Enclosing the natural occupation numbers of the benzenium ion

The benzenium ion, C₆H₇⁺, has the SMILES C1=C[CH+]C=CC1, whose order numbers its heavy atoms. Its heavy atoms are held planar, with these (x, y, z) in Å and their images under x → −x and y → −y: C1 (0, −1.26, −0.54), C2 (0, −1.24, 0.84), C3 (0, 0, 1.51), C6 (0, 0, −1.31), H on C6 (0.85, 0, −2.02). The other hydrogens lie on the outer bisectors, with C–H = 1.09 Å. π means odd in x. Ĥ is the Coulomb Hamiltonian of 6 π electrons (36 more are frozen) in 7 orbitals: π₁² π₂² π₃² of Hartree–Fock (RHF) in cc-pVDZ, and the 4 virtual π combinations closest to the STO-3G space. Its rounded integrals define a finite-basis problem, not the continuum one. Energies are in mEh, with totals counted from E(RHF) = −231.029 Eh. The Fock levels are π₁ −796 (47% on C6), π₂ −636 (29% on C3), π₃ −552 (27% each on C2 and C4), π₄ −116 (37% on C3), π₅ 47 (27% each on C1 and C5), π₆ 184 (31% on C3) and π₇ 432. Percentages are uncertified weights of orbitals on atoms and, below, of vectors in excitations i → a of the RHF determinant (only the largest are listed).

ψ is the lowest of 260 ¹A₁ states (in C₂v), and n₁ ≥ … ≥ n₇ are the eigenvalues of its spin-summed one-electron density matrix. Given sharp floors L under its energy and β under the next level, bound them from the energies E and occupations of trial states φ: configuration interaction truncated by excitation rank. Bounds are rounded outwards. Widths are taken from the printed bounds; other table entries, intermediate steps and diagnostics use unrounded values.

As an exception, sums of occupations come from their rounded bounds. The margin (±) from Weyl's inequality is rounded up.

The second ¹A₁ level (57% π₂ → π₄), rounded down, is β = 204. A verified Cholesky factorization of Ĥ − β plus a rank-one term proves that only ψ lies below it (this step needs the whole matrix, and is not timed below). A converged Temple bound gives L ≈ −56.948. By Eckart, the angle between φ and ψ has sin²θ ≤ (E − L)/(β − L). Half of any orbital's occupation is a probability, sin²α, and no measurement separates two states by more than their angle, so α moves by at most θ. By min–max this holds for each n_k.

CISD lies 2.3657 above L, so θ ≤ arcsin √(2.3657/260.948) ≈ 0.09536. Its n₄ = 0.0456 has α = 0.1517, so ψ's lies between 2 sin²(0.1517 − θ) and 2 sin²(0.1517 + θ), in [0.006, 0.120]. Its n₃ = 1.9366 has α = 1.3918, so ψ's lies between 2 sin²(1.3918 − θ) and 2 sin²(1.3918 + θ), in [1.853, 1.987]. Weyl's inequality with the trace distance gives only n₄ = 0.0456 ± 0.191, which does not even prove it positive. The last column divides by the uncertified true n₄ = 0.0519.
φ | dimension | ms to find φ | E − L | θ ≤ | true θ (uncertified) | n₃ of φ | of ψ | n₄ of φ | of ψ | width/n₄
RHF | 1 | <0.1 | 56.9 | 0.487 | 0.26 | 2 | [1.563, 2] | 0 | [0, 0.437] | 8.4
CISD | 51 | 0.3 | 2.37 | 0.0954 | 0.041 | 1.9366 | [1.853, 1.987] | 0.0456 | [0.006, 0.120] | 2.2
CISDT | 134 | 0.6 | 1.73 | 0.0815 | 0.032 | 1.9351 | [1.865, 1.981] | 0.0474 | [0.010, 0.110] | 1.9
CISDTQ | 222 | 1 | 0.0204 | 0.00885 | 0.0027 | 1.9295 | [1.922, 1.936] | 0.0519 | [0.046, 0.058] | 0.23
CISDTQ5 | 253 | 2 | 0.0100 | 0.00620 | 0.0018 | 1.9294 | [1.9247, 1.9340] | 0.0519 | [0.0480, 0.0560] | 0.15

With CISDTQ5's θ ≤ 0.00620:
occupation | φ's natural orbital | in φ | α | in ψ
n₁ | 92% π₁ | 1.9850 | 1.4842 | [1.9828, 1.9871]
n₂ | 92% π₂ | 1.9517 | 1.4147 | [1.9478, 1.9555]
n₃ | 100% π₃ | 1.9294 | 1.3818 | [1.9247, 1.9340]
n₄ | 93% π₄ | 0.0519 | 0.1618 | [0.0480, 0.0560]
n₅ | 100% π₅ | 0.0506 | 0.1597 | [0.0467, 0.0546]
n₆ | 93% π₆ | 0.0216 | 0.1042 | [0.0191, 0.0243]
n₇ | 97% π₇ | 0.0097 | 0.0697 | [0.0080, 0.0116]

The weak occupations, from n₄ on, add up to [0.121, 0.147], while 6 less the others gives [0.123, 0.145]. Between 0.02 and 1.98, a common rule for choosing active orbitals, lie n₂ to n₅, and n₆ remains undecided. Lowering L by 0.1 would widen n₄ to [0.039, 0.066], by 1 to [0.019, 0.099] and by 10 to [0, 0.242].